Anticommuting sets for a cluster–Ising model on a tree of seven sites

Each site has a spin ½ with Pauli matrices X, Y, Z, and a string is a product of these. Enclose the lowest eigenvalue E₀ of
  (a) H = −X₁Z₂ − Z₁X₂Z₃Z₄Z₅Z₆ − Z₂X₃ − Z₂X₄ − Z₂X₅ − Z₂X₆Z₇ − Z₆X₇ − Z₁Z₂ − Z₂Z₃ − Z₂Z₄ − Z₂Z₅ − Z₂Z₆ − 3Z₆Z₇
  (b) H = −4X₁Z₂ − 4Z₁X₂Z₃Z₄Z₅Z₆ − 4Z₂X₃ − 4Z₂X₄ − 3Z₂X₅ − 3Z₂X₆Z₇ − Z₆X₇ − X₁X₂ − X₂X₃ − X₂X₄ − 2X₂X₅ − X₂X₆ − X₆X₇

Bounds are rounded outwards (lower ones down, upper ones up). Percentages come from the rounded numbers as printed.

(a) Giving each term its own lowest eigenvalue, E₀ ≥ −15. These terms anticommute:
  X₁Z₂ with Z₁Z₂
  Z₁X₂Z₃Z₄Z₅Z₆ with Z₁Z₂, Z₂Z₃, Z₂Z₄, Z₂Z₅, Z₂Z₆
  Z₂X₃ with Z₂Z₃
  Z₂X₄ with Z₂Z₄
  Z₂X₅ with Z₂Z₅
  Z₂X₆Z₇ with Z₂Z₆, Z₆Z₇
  Z₆X₇ with Z₆Z₇
A sum Σ aP of mutually anticommuting strings squares to Σ a², so it is at least −√(Σ a²). Splitting the terms into such groups,
  −Z₁Z₂ − Z₁X₂Z₃Z₄Z₅Z₆ ≥ −√(1 + 1) = −√2
  −Z₂X₃ − Z₂Z₃ ≥ −√(1 + 1) = −√2
  −Z₂X₄ − Z₂Z₄ ≥ −√(1 + 1) = −√2
  −Z₂X₅ − Z₂Z₅ ≥ −√(1 + 1) = −√2
  −Z₂Z₆ − Z₂X₆Z₇ ≥ −√(1 + 1) = −√2
  −Z₆X₇ − 3Z₆Z₇ ≥ −√(1 + 9) = −√10
  −X₁Z₂ ≥ −1
and E₀ ≥ −1 − 5√2 − √10 ≥ −11.2334.

Putting a = ⟨P⟩ gives Σ⟨P⟩² ≤ 1 on any such set. These inequalities can be added with weights, even where the sets overlap. The weighted sets
  3 × {X₁Z₂, Z₁Z₂}
  3 × {Z₂X₃, Z₂Z₃}
  3 × {Z₂X₄, Z₂Z₄}
  3 × {Z₂X₅, Z₂Z₅}
  3 × {Z₁X₂Z₃Z₄Z₅Z₆, Z₂Z₆}
  4 × {Z₆X₇, Z₆Z₇}
  4 × {Z₂X₆Z₇, Z₆Z₇}
add up to 3⟨X₁Z₂⟩² + 3⟨Z₁X₂Z₃Z₄Z₅Z₆⟩² + 3⟨Z₂X₃⟩² + 3⟨Z₂X₄⟩² + 3⟨Z₂X₅⟩² + 4⟨Z₂X₆Z₇⟩² + 4⟨Z₆X₇⟩² + 3⟨Z₁Z₂⟩² + 3⟨Z₂Z₃⟩² + 3⟨Z₂Z₄⟩² + 3⟨Z₂Z₅⟩² + 3⟨Z₂Z₆⟩² + 8⟨Z₆Z₇⟩² ≤ 23. By Cauchy–Schwarz, with each squared coupling divided by its coefficient in that sum,
  ⟨H⟩² ≤ 23·(1/3 + 1/3 + 1/3 + 1/3 + 1/3 + 1/4 + 1/4 + 1/3 + 1/3 + 1/3 + 1/3 + 1/3 + 9/8) = 2737/24,
so E₀ ≥ −10.6791.

For an upper bound, take these blocks side by side (unnormalized, with Z = 1 on ↑):
  2|↑↑⟩ + |↓↑⟩ on sites 1 and 2, with ⟨Z₂⟩ = 1, ⟨X₁Z₂⟩ = 4/5, ⟨Z₁X₂⟩ = 0, ⟨Z₁Z₂⟩ = 3/5
  2|↑⟩ + |↓⟩ on site 3, with ⟨X₃⟩ = 4/5, ⟨Z₃⟩ = 3/5
  5|↑↑⟩ + 2|↑↓⟩ + 2|↓↑⟩ + |↓↓⟩ on sites 4 and 5, with ⟨X₄⟩ = ⟨Z₄⟩ = ⟨X₅⟩ = ⟨Z₅⟩ = 12/17, ⟨Z₄Z₅⟩ = 9/17
  6|↑↑⟩ + |↑↓⟩ + |↓↑⟩ − |↓↓⟩ on sites 6 and 7, with ⟨Z₆⟩ = ⟨Z₆Z₇⟩ = 35/39, ⟨X₆Z₇⟩ = ⟨Z₆X₇⟩ = 14/39
A term's mean is the product of its parts' means in the blocks. This gives ⟨H⟩ = −4/5 − 4/5 − 12/17 − 12/17 − 14/39 − 14/39 − 3/5 − 3/5 − 12/17 − 12/17 − 35/39 − 3·(35/39) ≤ −9.9312.

Hence −10.6791 ≤ E₀ ≤ −9.9312, a gap of 7.5% of the trial energy's depth below the spectrum's mean (at 0). Numerically (uncertified) E₀ ≈ −10.2075, so the lower bound has 63% of the slack. In the numerical ground state the sets have Σ⟨P⟩² ≈ 0.98, 0.98, 0.98, 0.98, 0.80, 0.97, 0.92. Equality in the bound would need, among other things, ⟨Z₁X₂Z₃Z₄Z₅Z₆⟩ ≈ 0.72, ⟨Z₂X₆Z₇⟩ ≈ 0.54 and ⟨Z₆X₇⟩ ≈ 0.54, where that state has 0.39, 0.37 and 0.43.

(b) Term by term, E₀ ≥ −30. These terms anticommute:
  X₁Z₂ with X₁X₂, X₂X₃, X₂X₄, X₂X₅, X₂X₆
  Z₁X₂Z₃Z₄Z₅Z₆ with X₁X₂, X₂X₃, X₂X₄, X₂X₅, X₂X₆, X₆X₇
  Z₂X₃ with X₁X₂, X₂X₃, X₂X₄, X₂X₅, X₂X₆
  Z₂X₄ with X₁X₂, X₂X₃, X₂X₄, X₂X₅, X₂X₆
  Z₂X₅ with X₁X₂, X₂X₃, X₂X₄, X₂X₅, X₂X₆
  Z₂X₆Z₇ with X₁X₂, X₂X₃, X₂X₄, X₂X₅, X₂X₆, X₆X₇
  Z₆X₇ with X₂X₆, X₆X₇
Grouping the terms,
  −X₁X₂ − 4X₁Z₂ ≥ −√(1 + 16) = −√17
  −X₂X₃ − 3Z₂X₆Z₇ ≥ −√(1 + 9) = −√10
  −4Z₂X₃ − 2X₂X₅ ≥ −√(16 + 4) = −2√5
  −X₂X₄ − 4Z₂X₄ ≥ −√(1 + 16) = −√17
  −3Z₂X₅ − X₂X₆ ≥ −√(9 + 1) = −√10
  −4Z₁X₂Z₃Z₄Z₅Z₆ − X₆X₇ ≥ −√(16 + 1) = −√17
  −Z₆X₇ ≥ −1
and E₀ ≥ −1 − 2√5 − 2√10 − 3√17 ≥ −24.1661.

The weighted sets
  4 × {X₁Z₂, X₁X₂}
  1 × {X₁Z₂, X₂X₃}
  3 × {Z₂X₃, X₂X₃}
  2 × {Z₂X₃, X₂X₄}
  2 × {Z₂X₄, X₂X₄}
  3 × {Z₂X₄, X₂X₅}
  4 × {Z₂X₅, X₂X₅}
  2 × {Z₁X₂Z₃Z₄Z₅Z₆, X₂X₅}
  3 × {Z₁X₂Z₃Z₄Z₅Z₆, X₂X₆}
  1 × {Z₆X₇, X₆X₇}
  1 × {Z₂X₆Z₇, X₂X₆}
  3 × {Z₂X₆Z₇, X₆X₇}
add up to 5⟨X₁Z₂⟩² + 5⟨Z₁X₂Z₃Z₄Z₅Z₆⟩² + 5⟨Z₂X₃⟩² + 5⟨Z₂X₄⟩² + 4⟨Z₂X₅⟩² + 4⟨Z₂X₆Z₇⟩² + ⟨Z₆X₇⟩² + 4⟨X₁X₂⟩² + 4⟨X₂X₃⟩² + 4⟨X₂X₄⟩² + 9⟨X₂X₅⟩² + 4⟨X₂X₆⟩² + 4⟨X₆X₇⟩² ≤ 29. By Cauchy–Schwarz,
  ⟨H⟩² ≤ 29·(16/5 + 16/5 + 16/5 + 16/5 + 9/4 + 9/4 + 1 + 1/4 + 1/4 + 1/4 + 4/9 + 1/4 + 1/4) = 104371/180,
so E₀ ≥ −24.0799.

For an upper bound, start from the state with X₁Z₂ = Z₂X₃ = Z₂X₄ = Z₂X₅ = Z₁X₂Z₃Z₄Z₅Z₆ = Z₆X₇ = Z₂X₆Z₇ = 1. With c = cos θ and s = sin θ, U = exp(iθG/2) has U†PU = cP + i·sPG if P anticommutes with G. Apply U for
  G = Y₂, c₁ = 40/41, s₁ = −9/41
Only products of the fixed strings have nonzero means in the starting state, so ⟨X₁Z₂⟩ = ⟨Z₁X₂Z₃Z₄Z₅Z₆⟩ = ⟨Z₂X₃⟩ = ⟨Z₂X₄⟩ = ⟨Z₂X₅⟩ = ⟨Z₂X₆Z₇⟩ = c₁ = 40/41, ⟨Z₆X₇⟩ = 1, ⟨X₁X₂⟩ = ⟨X₂X₃⟩ = ⟨X₂X₄⟩ = ⟨X₂X₅⟩ = −s₁ = 9/41, ⟨X₂X₆⟩ = ⟨X₆X₇⟩ = 0. This gives ⟨H⟩ = −4·(40/41) − 4·(40/41) − 4·(40/41) − 4·(40/41) − 3·(40/41) − 3·(40/41) − 1 − 9/41 − 9/41 − 9/41 − 2·(9/41) = −966/41 ≤ −23.5609.

Hence −24.0799 ≤ E₀ ≤ −23.5609, a gap of 2.2% of the trial energy's depth below the spectrum's mean (at 0). Numerically E₀ ≈ −23.6709, so the lower bound has 79% of the slack. In the ground state the sets have Σ⟨P⟩² ≈ 1.00, 1.00, 1.00, 1.00, 1.00, 1.00, 1.00, 0.98, 0.94, 0.95, 0.94, 0.95. Equality in the bound would need, among other things, ⟨Z₆X₇⟩ ≈ 1.20, ⟨X₂X₆⟩ ≈ 0.30 and ⟨X₆X₇⟩ ≈ 0.30, where that state has 0.97, 0.09 and 0.13.